Enclosing the natural occupation numbers of quartet TiH

TiH has a bond of 1.75 Å, with z pointing from Ti to H. Ĥ is the Coulomb Hamiltonian of 5 electrons (18 more are frozen) in 7 orbitals: 6σ² 7σ¹ 3π² of Hartree–Fock (ROHF) in def2-TZVP, and the 3 virtual combinations closest to the MINAO space. Its rounded integrals define a finite-basis problem, not the continuum one. Energies are in mEh, with totals counted from E(ROHF) = −848.934 Eh. The spin-averaged Fock levels are 6σ −363 (74% on H), 7σ −86 (89% on Ti), 3π −61 (100% on Ti), 1δ 182 (100% on Ti) and 8σ 281 (89% on Ti). Percentages are uncertified weights of orbitals on atoms and, below, of vectors in excitations i → a of the ROHF determinant (only the largest are listed).

ψ is the lowest of 60 ⁴A₂ states (in C₂v), and n₁ ≥ … ≥ n₇ are the eigenvalues of its spin-summed one-electron density matrix. Given sharp floors L under its energy and β under the next level, bound them from the energies E and occupations of trial states φ: Ritz vectors in the Hartree–Fock determinant's Krylov spaces. Bounds are rounded outwards. Widths are taken from the printed bounds; other table entries, intermediate steps and diagnostics use unrounded values.

As an exception, sums of occupations come from their rounded bounds. The margin (±) from Weyl's inequality is rounded up.

The second ⁴A₂ level (67% 3π² → 1δ²), rounded down, is β = 29. A verified Cholesky factorization of Ĥ − β plus a rank-one term proves that only ψ lies below it (this step needs the whole matrix, and is not timed below). A converged Temple bound gives L ≈ −16.264. By Eckart, the angle between φ and ψ has sin²θ ≤ (E − L)/(β − L). Half of any orbital's occupation is a probability, sin²α, and no measurement separates two states by more than their angle, so α moves by at most θ. By min–max this holds for each n_k.

Krylov 6 lies 0.10778 above L, so θ ≤ arcsin √(0.10778/45.264) ≈ 0.04882. Its n₅ = 0.3008 has α = 0.3982, so ψ's lies between 2 sin²(0.3982 − θ) and 2 sin²(0.3982 + θ), in [0.234, 0.374]. Its n₁ = 1.99284 has α = 1.5109, so ψ's lies between 2 sin²(1.5109 − θ) and 2 sin²(1.5109 + θ), in [1.976, 2]. Weyl's inequality with the trace distance gives only n₅ = 0.3008 ± 0.0976. The last column divides by the uncertified true n₅ = 0.306.
φ | dimension | ms to find φ | E − L | θ ≤ | true θ (uncertified) | n₁ of φ | of ψ | n₅ of φ | of ψ | width/n₅
ROHF | 1 | <0.1 | 16.3 | 0.643 | 0.59 | 2 | [1.281, 2] | 0 | [0, 0.719] | 2.3
Krylov 2 | 2 | 0.1 | 13.5 | 0.578 | 0.56 | 1.9949 | [1.309, 2] | 0.0048 | [0, 0.688] | 2.2
Krylov 4 | 4 | 0.2 | 3.96 | 0.301 | 0.20 | 1.9866 | [1.721, 2] | 0.1576 | [0, 0.610] | 2.0
Krylov 6 | 6 | 0.3 | 0.108 | 0.0489 | 0.020 | 1.9928 | [1.976, 2] | 0.3008 | [0.234, 0.374] | 0.46
Krylov 8 | 8 | 0.3 | 0.0106 | 0.0153 | 0.0065 | 1.9932 | [1.9891, 1.9964] | 0.3050 | [0.283, 0.328] | 0.15
Krylov 12 | 12 | 0.5 | 7.32×10⁻⁵ | 0.00128 | 0.00054 | 1.9933 | [1.99300, 1.99360] | 0.3055 | [0.3036, 0.3074] | 0.012

With Krylov 12's θ ≤ 0.00128:
occupation | φ's natural orbital | in φ | α | in ψ
n₁ | 100% 6σ | 1.9933 | 1.5129 | [1.99300, 1.99360]
n₂ | 100% 7σ | 0.9993 | 0.7851 | [0.9967, 1.0019]
n₃, n₄ | 100% 3π | 0.6946 | 0.6302 | [0.6921, 0.6970]
n₅, n₆ | 100% 1δ | 0.3055 | 0.4015 | [0.3036, 0.3074]
n₇ | 100% 8σ | 0.0072 | 0.0602 | [0.00694, 0.00756]

The weak occupations, from n₅ on, add up to [0.6141, 0.6224], while 5 less the others gives [0.610, 0.627]. Between 0.02 and 1.98, a common rule for choosing active orbitals, lie n₂ to n₆, and provably no others. Lowering L by 0.1 would widen n₅ to [0.241, 0.377], by 1 to [0.126, 0.545] and by 10 to [0, 1.111].

Varying Ti–H, with new orbitals, Krylov 12 gives:
Ti–H | E − L | β − L | θ ≤ | n₁ of φ | of ψ | n₅ of φ | of ψ
1.75 Å | 7.32×10⁻⁵ | 45 | 0.00128 | 1.9933 (6σ) | [1.99300, 1.99360] | 0.3055 (1δ) | [0.3036, 0.3074]
1.90 Å | 0.000108 | 46 | 0.00153 | 1.9944 (6σ) | [1.99409, 1.99475] | 0.2940 (1δ) | [0.2918, 0.2962]
2.10 Å | 0.000132 | 39 | 0.00184 | 1.9953 (6σ) | [1.99495, 1.99567] | 0.2752 (1δ) | [0.2726, 0.2778]

So n₅ falls at each step from 1.75 Å to 2.10 Å.